Torsional levels of propargyl thiocyanate

Let φ be the C–C–S–C dihedral angle of propargyl thiocyanate (SMILES C#CCSC#N). In cm⁻¹, on 2π-periodic functions,

H = −(d/dφ)F(d/dφ) + V, F = 0.635 + 0.199 cos φ + 0.158 cos 2φ + 0.068 cos 3φ + 0.033 cos 4φ,
V = 340 + 64 cos φ + 60 cos 2φ + 335 cos 3φ + 5 cos 4φ + 6 cos 5φ.

V was fitted to MP2/def2-TZVP energies along a relaxed scan (rms error 0.8 cm⁻¹), and F to the inverse reduced moment of inertia; the rounded numbers define H. Let E₀ < E₁ < … be the levels whose states are even in φ. Bound the ground level E₀ and the spacings above it, and find what they prove about the shape of propargyl thiocyanate. All claims are about this model, not about experiment.

Bounds, including derived ones, the tabulated min U and any figure marked "at least", are rounded outwards (lower ones down, upper ones up). Percentages come from the printed numbers.

Between 0° and 180°, V peaks at 0° (810.0) and 121° (608.1). The well at 62° has V = 5.299 and V″ = 3031.84, so its harmonic quantum is √(2·0.559176·3031.84) = 58.229 and its harmonic ground level 34.414. The well at 180° has V = 0.000 and V″ = 2909.00, so its harmonic quantum is √(2·0.559000·2909.00) = 57.029 and its harmonic ground level 28.515.

For any S(φ), Barta's inequality with exp S gives E₀ ≥ min U, where U = V − (FS′)′ − FS′². A cosine series S makes U a polynomial in cos φ, whose minimum is checked by Sturm's theorem.

S = −2 cos φ + cos 2φ gives U ≈ 337.9 + 65.0 cos φ + 63.2 cos 2φ + 333.2 cos 3φ + 6.4 cos 4φ + 6.2 cos 5φ + 0.3 cos 6φ + 0.002 cos 7φ + 0.03 cos 8φ, with the minima 3.5 at 62° and 3.4 at 180°.

S = −3.8 cos φ + 0.65 cos 2φ − 4.81 cos 3φ gives a U with the minima 27.485 at 62° and 27.441 at 174°.

S = −10.954 cos φ + 2.184 cos 2φ − 5.1356 cos 3φ − 0.997 cos 4φ gives a U with the minima 27.823 at 39°, 27.804 at 64° and 27.804 at 174°.

cosines in S | best min U found | distance to the upper bound 28.043708, relative to the zero-point energy 28.0 | time
1 | 1.3 | 96% | 60 ms
2 | 3.3 | 88% | 70 ms
3 | 27.44 | 2.2% | 100 ms
4 | 27.80 | 0.87% | 200 ms
6 | 28.04356 | 0.00053% | 600 ms

Excited levels need another argument. Keep cos mφ for m ≤ M. Within the omitted waves H ≥ 0.507m², and only the first 5 of them couple back, so a finite matrix bounds every level from below. That floor passes E₁ only from m ≈ √(34.45/0.507) = 8.2. The upper ends are Ritz values, and the results after this table use M = 42. Rows that would repeat the one above are left out.

M | E₀ | E₁ | time
6 | [−76, 55] | [−58, 67] | 8 ms
12 | [−27, 31] | [1, 37] | 10 ms
18 | [27.70, 28.13] | [33.3, 34.6] | 20 ms
24 | [28.0427, 28.0444] | [34.4472, 34.4540] | 20 ms
30 | [28.043705, 28.043709] | [34.452045, 34.452074] | 30 ms
36 | [28.043707, 28.043708] | [34.452061, 34.452062] | 40 ms

In this table Barta's bound with 4 cosines is passed at M = 24. The lowest harmonic level, 28.515, is too high by at least 0.47.

With E₁ in [34.452061, 34.452062], the spacing E₁ − E₀ is 6.4083 to 6.4084. The same truncation works in the other sector, where the bounds are subtracted before rounding. Among sin mφ, the lowest level is 6.4083 to 6.4084 above E₀. E₀ is about 580.1 below the lowest peak, at 121°.

Which levels belong to the well at 62°? A Ritz vector's residual, over the certified distance to the neighbouring levels, bounds the error in any probability (Davis–Kahan), here by 4×10⁻⁵. The weights from 0° to 121°, with its symmetric images, are:

level | energy | weight
E₀ | [28.043707, 28.043708] | ≤ 0.001
E₁ | [34.452061, 34.452062] | ≥ 0.999

So E₁ is the first of these levels to lie mostly in that range, and it is below the well's rim, 608.1. That conformer of propargyl thiocyanate is 6.4083 to 6.4084 cm⁻¹ above the ground level. Against the well at 180°, the minima alone would say 5.30, and the harmonic levels 5.90.

Gaps and ratios use the printed bounds unless stated. Intermediate decimals and uncertified values are each rounded from full precision, but the harmonic levels and the differences between wells use the printed ones.